Glauber dynamics of the Ising model with mixed couplings on the breathing pyrochlore lattice

Every site of the breathing pyrochlore lattice (each site has 3 up-tetrahedron bonds and 3 down-tetrahedron bonds) has a spin + or −. A configuration's weight has a factor 6/5 per up-tetrahedron bond with equal spins and 4/5 per down-tetrahedron bond with equal spins. At rate 1 each site is redrawn given the rest. Bound the generator's least nonzero decay rate Δ, for all large periodic systems whose sides are multiples of 6 cells.

All bounds and ranges are rounded outwards (lower limits down, upper ones up). The percentage width comes from the printed bounds.

Dobrushin's bound. A one-site difference between two coupled copies heals at rate 1. It spreads to a neighbour no faster than its influence, the total variation by which it changes that neighbour's law. So Δ ≥ 1 − Σ influence. Throughout, outside neighbours are treated as independent, even if shared or adjacent, which only adds cases. A site's law, as one neighbour (the partner) changes, with one row for each value of its odds:
other neighbours | odds +:− without the partner | P(+) if the partner is +, − | influence (decimals rounded up)
up-tetrahedron bond (largest only):
up-tetrahedron ++, down-tetrahedron +++ | 2304:3125 | 13824/29449, 384/1009 | 0.0889
up-tetrahedron ++, down-tetrahedron ++− | 144:125 | 864/1489, 24/49 | 0.0905
up-tetrahedron ++, down-tetrahedron +−− | 9:5 | 54/79, 3/5 | 33/395
up-tetrahedron +−, down-tetrahedron ++− | 4:5 | 24/49, 2/5 | 22/245
up-tetrahedron +−, down-tetrahedron +−− | 5:4 | 3/5, 25/49 | 22/245
up-tetrahedron −−, down-tetrahedron ++− | 5:9 | 2/5, 25/79 | 33/395
up-tetrahedron −−, down-tetrahedron +−− | 125:144 | 25/49, 625/1489 | 0.0905
up-tetrahedron −−, down-tetrahedron −−− | 3125:2304 | 625/1009, 15625/29449 | 0.0889
down-tetrahedron bond (largest only):
up-tetrahedron +++, down-tetrahedron ++ | 3456:3125 | 13824/29449, 864/1489 | 0.1109
up-tetrahedron +++, down-tetrahedron +− | 216:125 | 864/1489, 54/79 | 0.1033
up-tetrahedron ++−, down-tetrahedron ++ | 96:125 | 384/1009, 24/49 | 0.1093
up-tetrahedron ++−, down-tetrahedron +− | 6:5 | 24/49, 3/5 | 27/245
up-tetrahedron +−−, down-tetrahedron +− | 5:6 | 2/5, 25/49 | 27/245
up-tetrahedron +−−, down-tetrahedron −− | 125:96 | 25/49, 625/1009 | 0.1093
up-tetrahedron −−−, down-tetrahedron +− | 125:216 | 25/79, 625/1489 | 0.1033
up-tetrahedron −−−, down-tetrahedron −− | 3125:3456 | 625/1489, 15625/29449 | 0.1109
With the largest influences rounded up, 1 − (3·0.0905 + 3·0.1109) gives Δ ≥ 0.3958.

Pairs. Minus the generator is a sum H of projectors hₓ = 1 − (conditional average over site x), which commute unless adjacent, so H² ≥ H + Σ{h,h′} over bonds. Also {h,h′} ≥ −c(h + h′), with c the two sites' maximal correlation given the rest. The largest distinct values:
bond | their odds without each other | joint weights | c²
up-tetrahedron | 144:125, 144:125 | [[20736,15000], [15000,15625]] | 0.00818
down-tetrahedron | 3456:3125, 3456:3125 | [[11943936,13500000], [13500000,9765625]] | 0.01228
So the largest c on each bond equals the largest influence, and this gains nothing on Dobrushin.

Clusters. A semidefinite program shares the products in H² among the bonds and the connected sets of k sites, so that each set's Σb{h,h′} + Σah is ≥ 0 for every boundary. Then Δ ≥ 1 − Σa, summed over the sets that contain a site.
k | shapes | boundary cases | Δ ≥ (each a constant) | Δ ≥ (each a depends on the neighbours) | unknowns in the latter | seconds
2 | 2 | 156 | 0.396 | 0.414 | 48 | 0.08
3 | 3 | 1692 | 0.564 | 0.577 | 185 | 3
Without the positive products of non-neighbours, k = 3 gives 0.577.

Upper bound. Δ ≤ ⟨H²⟩/⟨H⟩ for any test function. Take Σεₓuₓ, with u = 1, −1 on +, − and ε having phases in multiples of π/3 whose differences have mean cosine 1 on up-tetrahedron bonds and −1/3 on down-tetrahedron bonds (averaging over the pattern's symmetric images gives every such bond that mean). With dₓ = hₓuₓ, the ratio is 1 + 2Σ_bonds Re(ε*ε′)⟨dd′⟩/Σ_sites |ε|²⟨d²⟩. Each average lies between its extremes over all boundary conditions of a surrounding patch:
patch | ⟨d²⟩ | ⟨dd′⟩ up-tetrahedron | ⟨dd′⟩ down-tetrahedron | Δ ≤
10 sites (0.03 s) | 0.926 to 0.948 | −0.0825 to −0.0793 | 0.096 to 0.101 | 0.648
14 sites (0.05 s) | 0.932 to 0.946 | −0.0823 to −0.0802 | 0.097 to 0.101 | 0.644
20 sites (0.5 s) | 0.938 to 0.945 | −0.0822 to −0.0809 | 0.098 to 0.101 | 0.640
Per cell, the last is 1 + (−12·0.0809 − 4·0.098)/(4·0.945). So 0.577 ≤ Δ ≤ 0.640, a width of 9.8% of the upper bound.